Gap of a frustration-free condensate with 4 modes

N bosons with annihilators a, b, c, d have the Hamiltonian H/N, where H = B₁†B₁ + B₂†B₂ + B₃†B₃ + B₄†B₄ + B₅†B₅ + B₆†B₆ and
B₁ = ab − 2b²
B₂ = ab − bc
B₃ = ac − 4b²
B₄ = ad − 2bd
B₅ = ad − cd
B₆ = 4b² − c²
Bound the least nonzero level Δ as N → ∞.

All bounds are rounded outwards (lower ones down, upper ones up). The percentage width comes from the printed bounds.

H is a sum of positive terms hᵢⱼ, one for each pair of particles. On monomials in the creation operators it acts by differentiation, and is an integer matrix. It conserves n(d). Two particles: H = [[2,0,−4,−1,0], [0,1,−8,0,0], [−2,−4,72,0,−8], [−1,0,0,1,0], [0,0,−8,0,2]] on ab,ac,b²,bc,c²; H = [[2,−2,−1], [−2,4,0], [−1,0,1]] on ad,bd,cd; and H = 0 on any other pair. So a pair term has norm at most 73.45.

Upper bounds. A condensate φ on which every B vanishes has zero energy. Move one boson to an eigenvector of the weighted sum of ∇B∇Bᵀ/|φ|². That state is an eigenstate of H/N up to an error of order 1/√N, so each nonzero eigenvalue x is at least Δ. A search for condensates with low x gave these examples. By amplitudes a:b:c:d,
1:0:0:0 has [[0,0,0,0], [0,2,0,0], [0,0,1,0], [0,0,0,2]], x(x − 1)(x − 2)² = 0, so Δ ≤ 1.
0:0:0:1 has [[2,−2,−1,0], [−2,4,0,0], [−1,0,1,0], [0,0,0,0]], x²(x² − 7x + 9) = 0, so Δ ≤ (7 − √13)/2 ≤ 1.698.
2:1:2:0 has [[2,−6,1,0], [−6,44,−16,0], [1,−16,7,0], [0,0,0,0]]/3, x²(3x² − 53x + 39) = 0, so Δ ≤ (53 − √2341)/6 ≤ 0.7694.
6:3:6:1 has [[28,−82,13,0], [−82,596,−216,0], [13,−216,95,0], [0,0,0,0]]/41, x²(1681x² − 29479x + 22419) = 0, so Δ ≤ 0.7968.
2:1:2:2 has [[14,−26,−1,0], [−26,148,−48,0], [−1,−48,25,0], [0,0,0,0]]/13, x²(169x² − 2431x + 3141) = 0, so Δ ≤ 1.436.
2:1:2:4 has [[38,−50,−13,0], [−50,196,−48,0], [−13,−48,37,0], [0,0,0,0]]/25, x²(625x² − 6775x + 11133) = 0, so Δ ≤ 2.020.

Lower bounds. H² sums products of pair terms that coincide (≥ 0), share one particle (T) or are disjoint (R ≥ 0). If T + tR ≥ κH for n particles and some fixed t, averaging over the n-subsets of N particles gives T + tR(n − 3)/(N − 3) ≥ κH(N − 2)/(n − 2). For large N the left side is at most H², so Δ ≥ κ/(n − 2). For n = 3, κ is the least generalized eigenvalue away from the zero mode. On the classes of connected states on which H acts:
a²b,a²c,ab²,abc,ac²,b³,b²c,bc²,c³: H = [[4,0,−4,−1,0,0,0,0,0], [0,2,−8,0,0,0,0,0,0], [−4,−8,76,0,−8,−12,−2,0,0], [−2,0,0,4,0,−24,−4,−2,0], [0,0,−8,0,4,0,−8,0,0], [0,0,−4,−4,0,216,0,−8,0], [0,0,−2,−2,−8,0,74,0,−24], [0,0,0,−1,0,−24,0,4,0], [0,0,0,0,0,0,−8,0,6]], T = [[8,0,−24,−5,0,72,12,2,0], [0,2,−40,0,0,96,16,0,0], [−24,−40,658,38,−32,−2616,−230,64,48], [−10,0,76,76,0,−3480,−16,118,0], [0,0,−32,0,10,96,−24,0,0], [24,32,−872,−580,32,31128,20,−1160,0], [12,16,−230,−8,−24,60,452,0,−144], [2,0,64,59,0,−3480,0,138,0], [0,0,16,0,0,0,−48,0,24]], κ = −2.484
a²d,abd,acd,b²d,bcd,c²d: H = [[4,−2,−1,0,0,0], [−4,8,0,−8,−2,0], [−2,0,4,−8,−2,−2], [0,−4,−4,80,0,−8], [0,−2,−2,0,6,0], [0,0,−1,−8,0,4]], T = [[8,−12,−5,24,6,2], [−24,66,22,−384,−22,32], [−10,22,12,−72,−8,−10], [24,−192,−36,1200,12,−72], [12,−22,−8,24,20,0], [2,16,−5,−72,0,10]], 58κ⁵ − 1431κ⁴ + 5565κ³ + 9666κ² − 56571κ + 30753 = 0, κ = −3.033
ad²,bd²,cd²: H = [[4,−4,−2], [−4,8,0], [−2,0,2]], T = [[18,−24,−6], [−24,40,4], [−6,4,4]], κ² − 7κ + 9 = 0, κ = (7 − √13)/2
That proves nothing.
For n = 4, t = 1, κ is the least generalized eigenvalue away from the zero mode. On the classes of connected states on which H acts:
the 14 states connected to a³b: κ = −3.600
the 10 states connected to a³d: κ = −2.062
a²d²,abd²,acd²,b²d²,bcd²,c²d²: H = [[8,−4,−2,0,0,0], [−8,14,0,−12,−3,0], [−4,0,7,−8,−4,−4], [0,−6,−4,88,0,−8], [0,−3,−4,0,11,0], [0,0,−2,−8,0,6]], T + R = [[68,−64,−24,64,20,8], [−128,238,56,−880,−66,64], [−48,56,58,−144,−48,−40], [64,−440,−72,2544,28,−144], [40,−66,−48,56,100,8], [8,32,−20,−144,4,32]], κ = −1.968
ad³,bd³,cd³: H = [[6,−6,−3], [−6,12,0], [−3,0,3]], T + R = [[54,−72,−18], [−72,120,12], [−18,12,12]], κ² − 14κ + 36 = 0, κ = 7 − √13
That proves nothing.

Lower bounds on Δ as n grows. Knabe's version uses only the n-particle gap ε and the pair term's norm, and the other columns are κ/(n − 2):
n | largest matrix | gap ε of H ≥ | Knabe (ε − 73.45)/(n − 2) | t = 0 | t = 1 | t = 100 | seconds
3 | 9 | 1.095 | none | fails (≈ −3.0) | fails (≈ −3.0) | fails (≈ −3.0) | 0.02
4 | 14 | 1.663 | none | fails (≈ −1.9) | fails (≈ −1.8) | fails (≈ −0.59) | 0.02
5 | 20 | 2.096 | none | fails (≈ −1.6) | fails (≈ −1.4) | fails (≈ −0.17) | 0.03
7 | 35 | 2.999 | none | fails (≈ −1.3) | fails (≈ −1.0) | 0.339 | 0.05
10 | 65 | 4.742 | none | fails (≈ −1.1) | fails (≈ −0.63) | 0.667 | 0.1
15 | 135 | 8.635 | none | fails (≈ −0.79) | fails (≈ −0.27) | 0.758 | 0.3
25 | 350 | 17.36 | none | fails (≈ −0.49) | 0.0757 | 0.7647 | 3

So 0.7647 ≤ Δ ≤ 0.7694, a width of 0.61% of the upper bound. A worst state (uncertified) at n = 25, t = 100 has mean composition 45:11:44:≈0%, against 44:11:44:0% (100% in all before rounding) for the best condensate above.